Four particles on a line with contact forces, of masses 5, 5, 1 and 1

In the 1D continuum (ħ = 1), four particles with masses 5, 5, 1 and 1 have
H = p₁²/10 + p₂²/10 + p₃²/2 + p₄²/2 − δ(x₁₂) − 2δ(x₁₄) + δ(x₂₃) − δ(x₂₄) − 6δ(x₃₄).
E is the bottom of the spectrum at zero total momentum, with no exchange symmetry imposed. Here xᵢⱼ = xᵢ − xⱼ.

Final and intermediate bounds are rounded outwards (lower ones down, upper ones up). Percentage gaps come from the printed bounds.

1. Pairs. If the momentum k is conjugate to a separation x, the lowest level of ak² − gδ(x) is −g²/(4a). A sum of such terms is at least the sum of their minima, and repulsions can be dropped. If each particle splits its kinetic energy equally among its attractive pairs, they get a = 0.1, 13/60, 13/60, 2/3, and E ≥ −(1/0.1 + 4/(13/60) + 1/(13/60) + 36/(2/3))/4 = −283/13 ≥ −21.77.

2. Local energy. The kinks of ψ = exp(−(1/6)(15|x₁₂| + 10|x₁₄| − 5|x₂₃| + 5|x₂₄| + 18|x₃₄|)) cancel every δ. With the particles in a given order, ψ decays along each gap at a rate that sums the coefficients across it. Let Q = Σ (change of rate at a particle)²/(its mass). With rates in units of 1/6, Hψ/ψ = −(1/72)Q. Up to symmetry the orders are
1234: rates 25, 10, 33; Q = 25²/5 + 15²/5 + 23² + 33² = 1788
1243: rates 25, 10, 13; Q = 25²/5 + 15²/5 + 3² + 13² = 348
1324: rates 25, 38, 33; Q = 25²/5 + 13² + 5²/5 + 33² = 1388
1342: rates 25, 38, 15; Q = 25²/5 + 13² + 23² + 15²/5 = 868
1423: rates 25, 38, 13; Q = 25²/5 + 13² + 25²/5 + 13² = 588
1432: rates 25, 38, 15; Q = 25²/5 + 13² + 23² + 15²/5 = 868
2134: rates 15, 10, 33; Q = 15²/5 + 5²/5 + 23² + 33² = 1668
2143: rates 15, 10, 13; Q = 15²/5 + 5²/5 + 3² + 13² = 228
2314: rates 15, 38, 33; Q = 15²/5 + 23² + 5²/5 + 33² = 1668
2413: rates 15, 38, 13; Q = 15²/5 + 23² + 25²/5 + 13² = 868
3124: rates 13, 38, 33; Q = 13² + 25²/5 + 5²/5 + 33² = 1388
3214: rates 13, 38, 33; Q = 13² + 25²/5 + 5²/5 + 33² = 1388
By Barta's inequality the worst order, 1234, gives E ≥ −(1/72)·1788 = −149/6 ≥ −24.84.

3. The same ψ as a trial state. An order's weight is its relative multiplicity (1 unless marked) over the product of its rates:
Σ weights = 1/8250 + 1/3250 + 1/31350 + 1/14250 + 1/12350 + 1/14250 + 1/4950 + 1/1950 + 1/18810 + 1/7410 + 1/16302 + 1/16302 = 116/67925 ≤ 0.0017078,
Σ weights·Q = 1788/8250 + 348/3250 + 1388/31350 + 868/14250 + 588/12350 + 868/14250 + 1668/4950 + 228/1950 + 1668/18810 + 868/7410 + 1388/16302 + 1388/16302 ≥ 1.3675,
so E ≤ −(1/72)·1.3675/0.0017078 ≤ −11.12.

Result: −21.77 ≤ E ≤ −11.12. Relative to the trial state's total binding, 11.12, the gaps are 95.8% (equal shares) and 123% (local energy). Orders equivalent to 1234 hold 7.1% of ψ², and those equivalent to 2143, with the largest weight, hold 30.0%.

The same argument bounds each pair of fragments. Their largest Q (0 for one without attraction) add up to one of these values, each shown for one split:
234 and 1: 23² + 23² = 1058
134 and 2: 10²/5 + 18² + 28² = 1128
124 and 3: 25²/5 + 10²/5 + 15² = 370
123 and 4: 15²/5 + 20²/5 + 5² = 150
34 and 12: 18² + 18² + 15²/5 + 15²/5 = 738
24 and 13: 5²/5 + 5² = 30
23 and 14: 10²/5 + 10² = 120
So the break-up threshold is at least −(1/72)·1128 ≥ −15.67, which is too low for −11.12 to prove binding.

Second case. Four particles with masses 5, 5, 1 and 1 have
H = p₁²/10 + p₂²/10 + p₃²/2 + p₄²/2 − δ(x₁₃) − 2δ(x₁₄) − 6δ(x₂₃) − 3δ(x₃₄).

1. Pairs. If each particle splits its kinetic energy equally among its attractive pairs, they get a = 13/60, 0.3, 4/15, 5/12, and E ≥ −(1/(13/60) + 4/0.3 + 36/(4/15) + 9/(5/12))/4 = −34037/780 ≥ −43.64.

2. Local energy. The kinks of ψ = exp(−(1/6)(5|x₁₃| + 10|x₁₄| + 30|x₂₃| + 9|x₃₄|)) cancel every δ. With rates in units of 1/6, Hψ/ψ = −(1/72)Q. Up to symmetry the orders are
1234: rates 15, 45, 19; Q = 15²/5 + 30²/5 + 26² + 19² = 1262
1243: rates 15, 45, 44; Q = 15²/5 + 30²/5 + 1² + 44² = 2162
1324: rates 15, 49, 19; Q = 15²/5 + 34² + 30²/5 + 19² = 1742
1342: rates 15, 49, 30; Q = 15²/5 + 34² + 19² + 30²/5 = 1742
1423: rates 15, 14, 44; Q = 15²/5 + 1² + 30²/5 + 44² = 2162
1432: rates 15, 14, 30; Q = 15²/5 + 1² + 16² + 30²/5 = 482
2134: rates 30, 45, 19; Q = 30²/5 + 15²/5 + 26² + 19² = 1262
2143: rates 30, 45, 44; Q = 30²/5 + 15²/5 + 1² + 44² = 2162
2314: rates 30, 14, 19; Q = 30²/5 + 16² + 5²/5 + 19² = 802
2413: rates 30, 49, 44; Q = 30²/5 + 19² + 5²/5 + 44² = 2482
3124: rates 44, 49, 19; Q = 44² + 5²/5 + 30²/5 + 19² = 2482
3214: rates 44, 14, 19; Q = 44² + 30²/5 + 5²/5 + 19² = 2482
By Barta's inequality a worst order, 2413, gives E ≥ −(1/72)·2482 = −1241/36 ≥ −34.48.

3. The same ψ as a trial state.
Σ weights = 1/12825 + 1/29700 + 1/13965 + 1/22050 + 1/9240 + 1/6300 + 1/25650 + 1/59400 + 1/7980 + 1/64680 + 1/40964 + 1/11704 = 8/9975 ≤ 0.00080201,
Σ weights·Q = 1262/12825 + 2162/29700 + 1742/13965 + 1742/22050 + 2162/9240 + 482/6300 + 1262/25650 + 2162/59400 + 802/7980 + 2482/64680 + 2482/40964 + 2482/11704 = 3932/3325 ≥ 1.1825,
so E ≤ −(1/72)·1.1825/0.00080201 ≤ −20.47.

Result: −34.48 ≤ E ≤ −20.47. Relative to the trial state's total binding, 20.47, the gaps are 113% (equal shares) and 68.4% (local energy). Orders equivalent to 2413 hold 1.9% of ψ², and those equivalent to 1432, with the largest weight, hold 19.8%.

The same argument bounds each pair of fragments. Their largest Q add up to one of these values, each shown for one split:
234 and 1: 30²/5 + 9² + 39² = 1782
134 and 2: 14² + 5²/5 + 19² = 562
124 and 3: 10²/5 + 10² = 120
123 and 4: 5²/5 + 30²/5 + 35² = 1410
34 and 12: 9² + 9² = 162
24 and 13: 5²/5 + 5² = 30
23 and 14: 30²/5 + 30² + 10²/5 + 10² = 1200
So the break-up threshold is at least −(1/72)·1782 = −24.75, which is too low for −20.47 to prove binding.